30 particles with the Coulomb repulsion 1/r in a periodic 2D cell

30 identical classical particles lie in a periodic cell of area 30, which is a square. They and their images interact by v(r) = 1/r, in a uniform neutralizing background. Enclose e₀, the least value of the energy per particle e.

Bounds, including those on the frustration, are rounded outwards (lower ones down, upper ones up) after allowing for numerical error, which can move even a round value. Gaps come from the printed bounds.

The edges are 5.477, 5.477, and the wave exp(2πik·x) with indices (n₁ n₂) has k² = q/30, where q = n₁² + n₂². Take Ewald's split v = s + w with s = erfc(√π r)/r, and let a hat denote the Fourier transform. Then e = b + ½ Σ s(r) + ½ Σ m ŵ(k). The first sum is over a particle's partners and images, averaged over particles, and the second over k ≠ 0, with m = |Σ exp(2πik·x)|²/900. The constant is b = [−ŝ(0) − w(0)]/2 = −2. Both sums are nonnegative, so e₀ ≥ −2.0001.

A Bravais lattice fits if its reciprocal basis has integer indices with determinant ±30. The best found are:
basis | q | first three r (partners) | ½ Σ s | ½ Σ m ŵ | e, at most
(3 5) (3 −5) | 34, 34 | 1.065 (4), 1.095 (2), 1.826 (2) | 0.019827833 | 0.019827833 | −1.960344334
(2 5) (6 0) | 29, 36 | 0.983 (2), 1.095 (2), 1.169 (2) | 0.022372 | 0.022372 | −1.95525
(1 5) (6 0) | 26, 36 | 0.931 (2), 1.095 (2), 1.291 (2) | 0.0276 | 0.0276 | −1.9448
(5 0) (2 −6) | 25, 40 | 0.913 (2), 1.155 (2), 1.225 (2) | 0.0293 | 0.0293 | −1.9414
None of 304 numerical descents beats the first.

Following Delsarte and Yudin, move a function g(x) = Σ g_k cos(2πk·x)/30 from the first sum to the second. Both stay nonnegative if g lies below s summed over images and g_k ≥ −ŵ(k), and the bound rises by [g₀ − g(0)]/2. Linear programs find g, and Taylor bounds on boxes prove the inequality. Gaps are relative to the 0.0397 between b and the upper bound. Unused waves have g_k = 0, so their ½ Σ m ŵ is dropped, which is listed for the best trial on the same scale. The relaxed (dual) optimum can give an unused wave an impossible m ≤ −0.002, and the first with k² < 5.5 is named.
q up to | waves | lower bound | gap | dropped | violated | seconds
10 | 36 | −1.9940 | 85% | 50% | m(3 2) = −0.51 | 0.05
20 | 68 | −1.9817 | 54% | 50% | m(4 3) = −0.18 | 0.1
32 | 100 | −1.9807 | 51% | 50% | m(6 3) = −0.075 | 0.08
65 | 212 | −1.960560 | 0.54% | under 0.1% | m(8 2) = −0.13 | 0.5 (second of two passes)
100 | 316 | −1.96034751 | 0.0080% | under 0.1% | – | 0.5 (second of two passes)
149 | 480 | −1.960344378 | 0.00011% | under 0.1% | – | 0.4 (second of two passes)
So −1.960344378 ≤ e₀ ≤ −1.960344334. The smallest gaps also reflect the solver's tolerance, which tightens from row to row.

Some waves of the best certificate, with m averaged over those related by symmetry (uncertified; 0 means zero within the solvers' tolerance):
indices | number | q | k | ŵ | ŵ + g_k | m, relaxed | m, trial
(1 0) | 4 | 1 | 0.183 | 3.54 | 3.56 | 0 | 0
(1 1) | 4 | 2 | 0.258 | 2.00 | 2.01 | 0 | 0
(2 0) | 4 | 4 | 0.365 | 0.986 | 0.983 | 0 | 0
(4 1) | 8 | 17 | 0.753 | 0.0786 | 0.0512 | 0 | 0
(3 3) | 4 | 18 | 0.775 | 0.0674 | 0.0404 | 0 | 0
(4 2) | 8 | 20 | 0.816 | 0.0498 | 0.0247 | 0 | 0
(4 3) | 8 | 25 | 0.913 | 0.0242 | 0.00513 | 0 | 0
(5 0) | 4 | 25 | 0.913 | 0.0242 | 0.00572 | 0 | 0
(5 1) | 8 | 26 | 0.931 | 0.0211 | 0.0035 | 0 | 0
(5 2) | 8 | 29 | 0.983 | 0.0140 | 1.4×10⁻⁶ | 0 | 0
(4 4) | 4 | 32 | 1.033 | 0.00932 | 1.1×10⁻⁶ | 0 | 0
(5 3) | 8 | 34 | 1.065 | 0.00716 | 0 | 0.50 | 0.50
(6 0) | 4 | 36 | 1.095 | 0.00551 | 0 | 0.50 | 0.50
(6 1) | 8 | 37 | 1.111 | 0.00484 | 3.4×10⁻⁷ | 0 | 0
(6 2) | 8 | 40 | 1.155 | 0.00329 | 2.3×10⁻⁶ | 0 | 0
(5 4) | 8 | 41 | 1.169 | 0.00290 | 0.00063 | 0 | 0
(6 3) | 8 | 45 | 1.225 | 0.00175 | 0.0011 | 0 | 0
(7 0) | 4 | 49 | 1.278 | 0.00106 | 0.0025 | 0 | 0
(5 5) | 4 | 50 | 1.291 | 0.000939 | 0.0017 | 0 | 0
(7 1) | 8 | 50 | 1.291 | 0.000939 | 0.0022 | 0 | 0

The infinite triangular crystal has e = −1.960515789. This cell provably frustrates it, by between 0.000171 and 0.000172 per particle.